A massless particle in a sum of two powers in two dimensions: local-energy bounds for a nonlocal operator

In the continuum in two dimensions (ħ = c = 1), H = |p| + V(r), where |p| = √(−∇²) and V = r + √r. Bound the lowest level E for m = 0, |m| = 1 and |m| = 3. Gaps are relative to the kinetic energy.

Bounds are rounded outwards (lower ones down, upper ones up). Gaps come from the printed numbers.

Dividing out r^|m| turns each sector into the radial problem in D = 2 + 2|m| dimensions. The kernel of |p| is negative off the diagonal, so Barta's inequality survives: E ≥ inf L, with L = V + (|p|ψ)/ψ, for any positive ψ. Take ψ = z^h Q(z), with z = a²/(a² + r²), h = (D + 1)/2 and a polynomial Q. Since z^h is the Poisson kernel, |p| acts on it by a derivative in a, and further derivatives give |p|z^(h+j) = z^h Tⱼ(z)/a, with T₀ = 2hz − 1 and Tⱼ₊₁ = Tⱼ + [Tⱼ/2 − (1 − z)(hTⱼ + zTⱼ′)]/(h + j). For each number of terms, a is chosen anew and linear programs choose Q, which is rounded to integers, and interval arithmetic proves each infimum. The tables show L at a few radii, the Ritz upper bound from the same functions, and the gap between the two bounds.

For m = 0, D = 2, and the recursion starts with T₀ = −1 + 3z, T₁ = −1/3 − 2z + 5z², T₂ = −1/5 − 3z/5 − 3z² + 7z³ and T₃ = −1/7 − 12z/35 − 6z²/7 − 4z³ + 9z⁴.
- a = 0.8 and Q = 1 give L = V + (−5 + 15z)/4 ≥ 2.19, tightest at r ≈ 1.1. This ψ has ⟨|p|⟩ = 5/4 and ⟨V⟩ ≈ 1.3734.
- a = 0.8 and Q = 5 − z give L = V + (−70 + 255z − 75z²)/(12Q) ≥ 2.29, tightest at r ≈ 0 and 1.1.
- a = 0.6 and Q = 13 − 18z + 9z² give L = V + (−44 + 348z − 585z² + 315z³)/(3Q) ≥ 2.45, tightest at r ≈ 0.34 and 1.2.
- a = 0.8 and Q = 17 + 4z − 27z² + 18z³ give L = V + (−1628 + 5568z + 8985z² − 27405z³ + 17010z⁴)/(84Q) ≥ 2.506, tightest at r ≈ 0, 0.46 and 1.2.
- a = 0.8 and Q = 17 + 283z − 1017z² + 1624z³ − 1268z⁴ + 394z⁵ give L ≥ 2.551, tightest at r ≈ 0.71 and 1.5.
terms | L(0.12) | L(0.4) | L(0.8) | L(1.5) | L(4) | lower | upper | gap | lower bound's time
1 | 2.88 | 2.78 | 2.32 | 2.31 | 4.89 | 2.19 | 2.624 | 40% | 8 ms
2 | 2.70 | 2.74 | 2.41 | 2.42 | 4.99 | 2.29 | 2.607 | 29% | 0.2 s
3 | 2.94 | 2.48 | 2.57 | 2.53 | 5.03 | 2.45 | 2.603 | 14% | 0.2 s
4 | 2.800 | 2.516 | 2.548 | 2.575 | 5.025 | 2.506 | 2.5918 | 7.9% | 0.2 s
6 | 2.771 | 2.563 | 2.556 | 2.553 | 4.150 | 2.551 | 2.5865 | 3.3% | 0.4 s
With up to eight terms Ritz reaches 2.5863, which leaves a gap of 3.2% of the kinetic energy, itself about 1.09.

For |m| = 1, D = 4, and the recursion starts with T₀ = −1 + 5z, T₁ = −1/5 − 2z + 7z², T₂ = −3/35 − 3z/7 − 3z² + 9z³ and T₃ = −1/21 − 4z/21 − 2z²/3 − 4z³ + 11z⁴.
- a = 1.2 and Q = 1 give L = V + (−5 + 25z)/6 ≥ 3.33, tightest at r = 0. This ψ has ⟨|p|⟩ = 5/3 and ⟨V⟩ ≈ 2.0584.
- a = 1.2 and Q = 4 + z give L = V + (−21 + 90z + 35z²)/(6Q) ≥ 3.46, tightest at r ≈ 0 and 1.5.
- a = 1 and Q = 43 − 61z + 30z² give L = V + (−1168 + 11345z − 18095z² + 9450z³)/(35Q) ≥ 3.647, tightest at r ≈ 0, 0.68 and 1.3.
- a = 1.2 and Q = 7 + 30z − 60z² + 33z³ give L = V + (−330 − 195z + 12880z² − 23520z³ + 12705z⁴)/(42Q) ≥ 3.656, tightest at r ≈ 0.73 and 1.6.
- a = 1 and Q = 40 + 273z − 1221z² + 2033z³ − 1582z⁴ + 481z⁵ give L ≥ 3.679, tightest at r ≈ 0.85 and 1.6.
terms | L(0.2) | L(0.6) | L(1.2) | L(2.5) | L(6) | lower | upper | gap | lower bound's time
1 | 3.87 | 3.87 | 3.55 | 4.03 | 7.78 | 3.33 | 3.726 | 25% | 5 ms
2 | 3.99 | 3.92 | 3.51 | 3.96 | 7.73 | 3.46 | 3.723 | 16% | 0.1 s
3 | 3.986 | 3.657 | 3.651 | 4.144 | 7.846 | 3.647 | 3.7178 | 4.4% | 0.2 s
4 | 4.043 | 3.679 | 3.679 | 3.962 | 7.506 | 3.656 | 3.7041 | 3.0% | 0.2 s
6 | 3.871 | 3.696 | 3.695 | 3.939 | 7.422 | 3.679 | 3.7031 | 1.5% | 0.4 s
With up to eight terms Ritz reaches 3.7029, which leaves a gap of 1.5% of the kinetic energy, itself about 1.60.

For |m| = 3, D = 8, and the recursion starts with T₀ = −1 + 9z, T₁ = −1/9 − 2z + 11z², T₂ = −1/33 − 3z/11 − 3z² + 13z³ and T₃ = −5/429 − 12z/143 − 6z²/13 − 4z³ + 15z⁴.
- a = 1.5 and Q = 1 give L = V + (−2 + 18z)/3 ≥ 4.9, tightest at r ≈ 2.0. This ψ has ⟨|p|⟩ = 8/3 and ⟨V⟩ ≈ 2.5781.
- a = 1.5 and Q = 3 − z give L = V + (−52 + 522z − 198z²)/(27Q) ≥ 4.96, tightest at r ≈ 2.0.
- a = 1.5 and Q = 22 − 37z + 19z² give L = V + (−3656 + 52830z − 91872z² + 48906z³)/(297Q) ≥ 5.131, tightest at r ≈ 1.1 and 1.7.
- a = 1.5 and Q = 1 + 5197z − 19171z² + 29639z³ − 21896z⁴ + 6385z⁵ give L ≥ 5.163, tightest at r ≈ 0.70, 1.2 and 2.0.
- With four terms the search removed under 15% of the error, so no bound is listed.
terms | L(0.3) | L(1) | L(2) | L(4) | L(10) | lower | upper | gap | lower bound's time
1 | 5.95 | 5.49 | 4.91 | 6.07 | 12.63 | 4.9 | 5.245 | 15% | 6 ms
2 | 5.70 | 5.44 | 4.96 | 6.12 | 12.66 | 4.96 | 5.187 | 10% | 0.1 s
3 | 5.640 | 5.135 | 5.148 | 6.295 | 12.759 | 5.131 | 5.1861 | 2.4% | 0.2 s
6 | 5.458 | 5.168 | 5.163 | 5.878 | 10.973 | 5.163 | 5.1757 | 0.56% | 0.5 s
With up to eight terms Ritz reaches 5.1757, which leaves a gap of 0.56% of the kinetic energy, itself about 2.27.

The step from m = 0 to |m| = 1 is between 1.092 and 1.152.